Quantum Max Cut on a ring of 4 linked triangles

On 12 qubits, hᵢⱼ = (1 − SWAPᵢⱼ)/2 projects on a singlet. Bound the top eigenvalue λ of Σ hᵢⱼ over the 16 edges 1–2, 1–3, 1–12, 2–3, 3–4, 4–5, 4–6, 5–6, 6–7, 7–8, 7–9, 8–9, 9–10, 10–11, 10–12, 11–12.

Bounds are rounded outwards (lower ones down, upper ones up). Percentages come from the printed bounds, and the share of λ that the matching achieves is rounded down.

Any state's score bounds λ from below. A maximum cut, {1,2,4,5,7,8,10,11} | {3,6,9,12}, misses 1–2, 4–5, 7–8, 10–11, and scores 12/2 as a product state. Singlets on the matching 1–12, 2–3, 4–5, 6–7, 8–9, 10–11 leave 1/4 on the other edges, and score 6 + 10/4 = 8.5.

From above, a star of d edges has Σh ≤ (d+1)/2, so the positive parts of 2⟨h⟩ − 1 form a fractional matching. Its dual, yᵢ + yⱼ ≥ 1 with y = 1/2 on every vertex, gives λ ≤ (16 + 6)/2 = 11.

Squares of Hermitian operators are nonnegative, and expand by h² = h and {hᵢⱼ, hᵢₖ} = (hᵢⱼ + hᵢₖ − hⱼₖ)/2. Images are under the 8 symmetries generated by (1 3)(4 12)(5 11)(6 10)(7 9) and (1 4 7 10)(2 5 8 11)(3 6 9 12).
  (4 − 2h₁,₂ − h₁,₃ − 3h₁,₁₂)² = 16 − 8h₁,₂ − 4.5h₁,₃ − 10.5h₁,₁₂ − h₂,₃ − 3h₂,₁₂ − 1.5h₃,₁₂, weight 1, 8 images
  (3 − 2(h₁,₂ + h₁,₃ + h₂,₃))² = 9 − 6(h₁,₂ + h₁,₃ + h₂,₃), weight 2, 4 images
The weighted sum is ≥ 0, with constant 8×16 + 4×2×9 = 200. Dropping non-edges, each coefficient of −h should reach 21:
  8 edges like 1–2: 8 + 1 + 2×6 = 21
  1–3, 4–6, 7–9, 10–12: 2×4.5 + 2×6 = 21
  1–12, 3–4, 6–7, 9–10: 2×10.5 = 21
So λ ≤ 200/21 < 9.5239.

Diagonalization certifies 8.88000 ≤ λ ≤ 8.88001. Measured from the lower end, the stars are 24% off and these squares 7.3%. At level k of a hierarchy, a semidefinite program finds the best sum of squares of degree-k polynomials in Paulis or swaps:
  Pauli level 1 (12 moments): λ ≤ 11.5001, 30% off
  swap level 1 (224 moments): λ ≤ 9.0863, 2.3% off
  Pauli level 2 (224 moments, 0.2 s): λ ≤ 8.9172, 0.42% off
  swap level 1 plus products of two edges (657 moments, 0.7 s): λ ≤ 8.88030, 0.0034% off

Uncertified ⟨h⟩ at swap level 1 (in brackets, the top eigenstate), for one edge of each symmetry class: 0.57 (0.60) on 1–2, 0.33 (0.23) on 1–3, 0.81 (0.79) on 1–12.

Total spin 6 scores 0. For each lower total spin S, the top eigenvalue, and its bound from swap level 1 with ⟨hS²⟩ = S(S+1)⟨h⟩ imposed:
  S = 5, irrep [11,1], dimension 12 − 1 = 11: 2.5; bound 2.627
  S = 4, irrep [10,2], dimension 66 − 12 = 54: 4.830; bound 5.139
  S = 3, irrep [9,3], dimension 220 − 66 = 154: 6.748; bound 7.060
  S = 2, irrep [8,4], dimension 495 − 220 = 275: 8.071; bound 8.343
  S = 1, irrep [7,5], dimension 792 − 495 = 297: 8.642; bound 9.015
  S = 0, irrep [6,6], dimension 924 − 792 = 132: 8.880; bound 9.081
Only S = 0 and 1 have bounds reaching λ.

By the printed squares alone, the matching achieves 8.5/9.5239 ≥ 89.2% of λ.